Closed-walk bounds for the Γ-matrix Kitaev model on the maple-leaf lattice with centred hexagons, K = (2, 2, 1, 3)

Eight-level systems, each with seven anticommuting Hermitian matrices Γ that square to 1, sit on the infinite maple-leaf lattice with centred hexagons. Its 2D cell has seven sites (A1 to A6, B), and A5(0,−1) is A5 shifted by (0,−1) cells. Each cell's 21 bonds form four symmetry classes:
class 1, K₁ = 2: A1–A3, A1–A4, A2–A5(0,−1), A2–A6(0,−1), A3–A4, A5–A6 (making triangles)
class 2, K₂ = 2: A1–A2, A3–A6, A4–A5(1,0) (making dimers)
class 3, K₃ = 1: A1–A5(1,0), A1–A6(0,−1), A2–A3, A2–A4(−1,−1), A3–A5, A4–A6 (making hexagons)
class 4, K₄ = 3: A1–B(1,0), A2–B, A3–B, A4–B(1,1), A5–B, A6–B(1,1) (spokes, making six-arm stars)
A site uses a different Γ for each of its bonds in H = Σ K ΓᵢΓⱼ. Bound the ground-state energy per site, e, without assuming a flux sector.

Bounds are rounded outwards (lower ones down, upper ones up), and any percentage after “over” down. Gaps come from the printed bounds.

Kitaev's mapping turns H into free Majorana fermions with conserved bond signs uᵢⱼ = −uⱼᵢ = ±1. For the best signs, e = −⟨|ε|⟩/2, averaged over the eigenvalues ε of Mᵢⱼ = iKuᵢⱼ. Row sums show |ε| ≤ 18. The moments μₙ = ⟨εⁿ⟩ count closed walks, and odd loops cancel against their reverses. Let w₁, w₂, w₃, w₄ be the mean product of iu around these loops, from −1 (π flux) to 1:
w₁: A1–A2–B–A3, six squares a cell
w₂: A2–A3–A5–B, six squares a cell
w₃: A1–A3–A6–A4, six squares a cell
w₄: A3–A4–A6–A5, three squares a cell
With ΣK² = 23 at A1 and 54 at B,
  μ₂ = 192/7
  μ₄ = 10908/7 + (1728/7)w₁ + (432/7)w₂ + (384/7)w₃ + (96/7)w₄
  μ₆ = 746280/7 + (248832/7)w₁ + (60912/7)w₂ + (43200/7)w₃ + (11232/7)w₄ + (73860/7)v
where −1 ≤ v ≤ 1 averages the 105 further loops a cell that 6 steps can trace.

Cauchy–Schwarz gives e ≥ −√μ₂/2 ≥ −2.6187. An even polynomial that touches t = |ε| from above at 4 and 8 uses more:
  180224 + 19200t² − 192t⁴ + t⁶ − 110592t = (t − 4)²(t − 8)²(176 + 24t + t²) ≥ 0.
Averaging gives 110592⟨|ε|⟩ ≤ 3599912/7 − (82944/7)w₁ − (22032/7)w₂ − (30528/7)w₃ − (7200/7)w₄ + (73860/7)v, which is at most 3816476/7, at w₁ = −1, w₂ = −1, w₃ = −1, w₄ = −1 and v = 1. So e ≥ −954119/387072 > −2.4650.

For a trial sector, take u = 1 along each bond as listed, but −1 on A2–A6(0,−1), A3–A4, A1–A2, A3–A6, A1–A5(1,0), A4–B(1,1), A1(0,1)–A3(0,1), A5(0,1)–A6(0,1), A1(0,1)–A5(1,1) and A4(0,1)–B(1,2), repeated by (1,2) and (1,0). Then w₁ = −1, w₂ = −1, w₃ = −1 and w₄ = −1, and this sector has μ₄ = 8268/7 and μ₆ = 445572/7. Hölder's inequality gives e ≤ −√(μ₂³/μ₄)/2 ≤ −2.0898, and polynomials under |ε| of degree 8 and 60 give −2.3907 and −2.4438. An uncertified band sum is −2.4438.

Any even polynomial above |ε| on [0, 18] bounds e from below once every loop is given its worst flux. A linear program picks one of each degree, and Sturm's theorem checks it. The last two columns describe the uncertified optimum, and like the gap they use the loop relations.
degree | loop types | e ≥ | with loop relations | relative gap to −2.4438 | touches at t | w₁, w₂, w₃, w₄
2 | 0 | −2.6187 | −2.6187 | 7.2% | 5.2 | –
4 | 4 | −2.5800 | −2.5800 | 5.6% | 5.1, 18.0 | −1, −1, −1, −1
6 | 24 | −2.4645 | −2.4563 | 0.51% | 3.7, 7.7 | −1, −1, −1, −1
8 | 207 | −2.4645 | −2.4551 | 0.46% | 3.7, 7.7, 18.0 | −1, −1, −1, −1
The 2958 loop relations at degree 8 are among the linear inequalities that follow when two loops' signs fix that of a third.

The best lower bound is the table's entry for degree 8 with loop relations, from a separate polynomial that isn't printed. So −2.4551 ≤ e ≤ −2.4438. At degree 8 with the loop relations, w₁ ≥ −0.84 would force e ≥ −2.4429, so over 92% of those squares have π flux; and w₂ ≥ −0.68 would force e ≥ −2.4433, so over 84% of those squares have π flux; and w₃ ≥ −0.75 would force e ≥ −2.4435, so over 87% of those squares have π flux. Only w₁, w₂ and w₃ were tested in this way.